Delsarte–Yudin and Cohn–Woo three-point bounds for 41 axes on ℝP⁶ with the frame potential (1 − r²)⁵

N = 41 undirected axes in ℝ⁷ act as classical particles. Two at an angle θ have the distance r = sin θ. The energy E sums (1 − r²)⁵ over all 820 pairs, and E₀ is its minimum.

Bounds are rounded outwards (lower ones down, upper ones up). The percentages that pairs and triples leave or close come from the printed bounds.

With t = cos²θ, a pair has f(t) = t⁵. The zonal polynomials of ℝP⁶ are P₁ = (7t − 1)/6, P₂ = (33t² − 18t + 1)/16, P₃ = (143t³ − 143t² + 33t − 1)/32, P₄ = (4199t⁴ − 6188t³ + 2730t² − 364t + 7)/384, … By the addition theorem, each structure factor S_k = 1 + (2/41) Σ_pairs P_k(t) is a sum of squares. For h = Σ c_k P_k,
E = 840.5 c₀ − 20.5 h(1) + Σ_pairs (f − h) + 20.5 Σ_(k≥1) c_k S_k,
so E₀ ≥ 840.5 c₀ − 20.5 h(1) if h ≤ f and c₁, c₂, … ≥ 0.

Where should h touch f? The uniform moments are ⟨t^j⟩ = 1/7, 1/21, 5/231, … If S₁ to S_m vanished, a particle's 40 partners would have Σ t^j = 41⟨t^j⟩ − 1 = 34/7, 20/21, −26/231, … up to j = m. Rule m, the Gauss or Radau quadrature for these sums, puts w partners at each root t of a polynomial. As f's derivatives are nonnegative, its Hermite interpolant there is an h ≤ f. Each has c_k ≥ 0, and proves E₀ ≥ 20.5 Σ w f. The last column is the rule's own 1 + Σ w P_(m+1)(t), which no real configuration can make negative. All entries are calculated from the unrounded t and w.
m | polynomial | t (w) | f(t) | lower bound | S_(m+1)
1 | 140t − 17 | 0.121 (40) | 2.640×10⁻⁵ | 0.021 | −0.75
2 | t(51t − 10) | 0 (15.23), 0.196 (24.77) | 0, 0.0002898 | 0.1471 | 1.3
At m = 3, 429t² + 270t − 43 has a root outside (0, 1). Rule 2 has S₄ = 1.3, S₅ = 0.51, S₆ = 1.4, S₇ = 0.85, S₈ = 0.99, and nothing negative up to k = 14, so by duality those degrees add nothing.

For an explicit h of degree 2, round the nodes to 0, 0.2, 0.2 (doubled where h is tangent). Calculated unrounded and shown to 7 decimals, f's divided differences are
order 0: 0, 0.00032, 0.00032
order 1: 0.0016, 0.008
order 2: 0.032
h = 0.0016t + 0.032t(t − 0.2)
= −0.0048t + 0.032t²
= 0.0008381 + 0.0108468 P₁ + 0.0155152 P₂.
Here f − h = t(t − 0.2)² f⁽³⁾(ξ)/6 ≥ 0, h(1) = 0.0272 and E₀ ≥ 0.146.

Could real particles follow rule 2? Call its shells A, B. The polynomials ℓ_a = Σ ℓ_ak P_k that are 1 on shell a and 0 on the others are 0.2714 − 4.3714 P₁, 0.7286 + 4.3714 P₁. Sums of their products would be uniform averages, so a pair in shell c, at t, would carry 41 Σ ℓ_ak ℓ_bk P_k(t)/n_k − ℓ_a(1)δ_bc − ℓ_b(1)δ_ac triangles with the other sides a and b, where n_k = 1, 27 counts harmonics. The table uses the unrounded t and ℓ.
ab on c | Gram determinant (best signs) | count
AA on A | 1 | 6.384
AB on A | 0.804 | 7.844
BB on A | 0.608 | 16.927
AA on B | 0.804 | 4.822
AB on B | 0.608 | 10.406
BB on B | 0.585 | 13.365
The counts aren't all integers.

For three distinct particles x, y, z let u = x·y, v = x·z, p = y·z − uv and q = (1 − u²)(1 − v²). The zonal polynomials of the azimuths about x become Q₀ = 1, Q₁ = p, Q₂ = (6p² − q)/5, Q₃ = (8p³ − 3pq)/5, Q₄ = (80p⁴ − 48p²q + 3q²)/35, Q₅ = (24p⁵ − 20p³q + 3pq²)/7, … Averaged over triples, for i, j of the parity of k, M_k[i, j] = 39⟨u^i v^j Q_k⟩ + ⟨u^(i+j) (1 − u²)^k⟩ is positive semidefinite, by the same addition theorem, and the Gram determinant requires q ≥ p². A semidefinite program adds this up to total degree D, and interval arithmetic verifies its bound.
D | moments | nearest shells t (w) with w > 0.06, uncertified | lower bound | seconds
8 | 14 | 0 (15.2), 0.2 (24.8) | no gain | 0.2
12 | 33 | 0 (15.2), 0.2 (24.8) | no gain | 0.3
16 | 63 | 0 (15.2), 0.2 (24.8) | no gain | 1.0
20 | 107 | 0 (15.2), 0.2 (24.8) | no gain | 6.5

The best of 1000 numerical descents has, numerically, 23 kinds of site, with t from 9×10⁻⁷ to 0.281. Its verified energy gives 0.1471 ≤ E₀ ≤ 0.2044. Pairs alone leave 28% of the upper bound. Triples close 0% of that at D = 8, 0% at D = 12, 0% at D = 16 and 0% at D = 20, leaving 28%.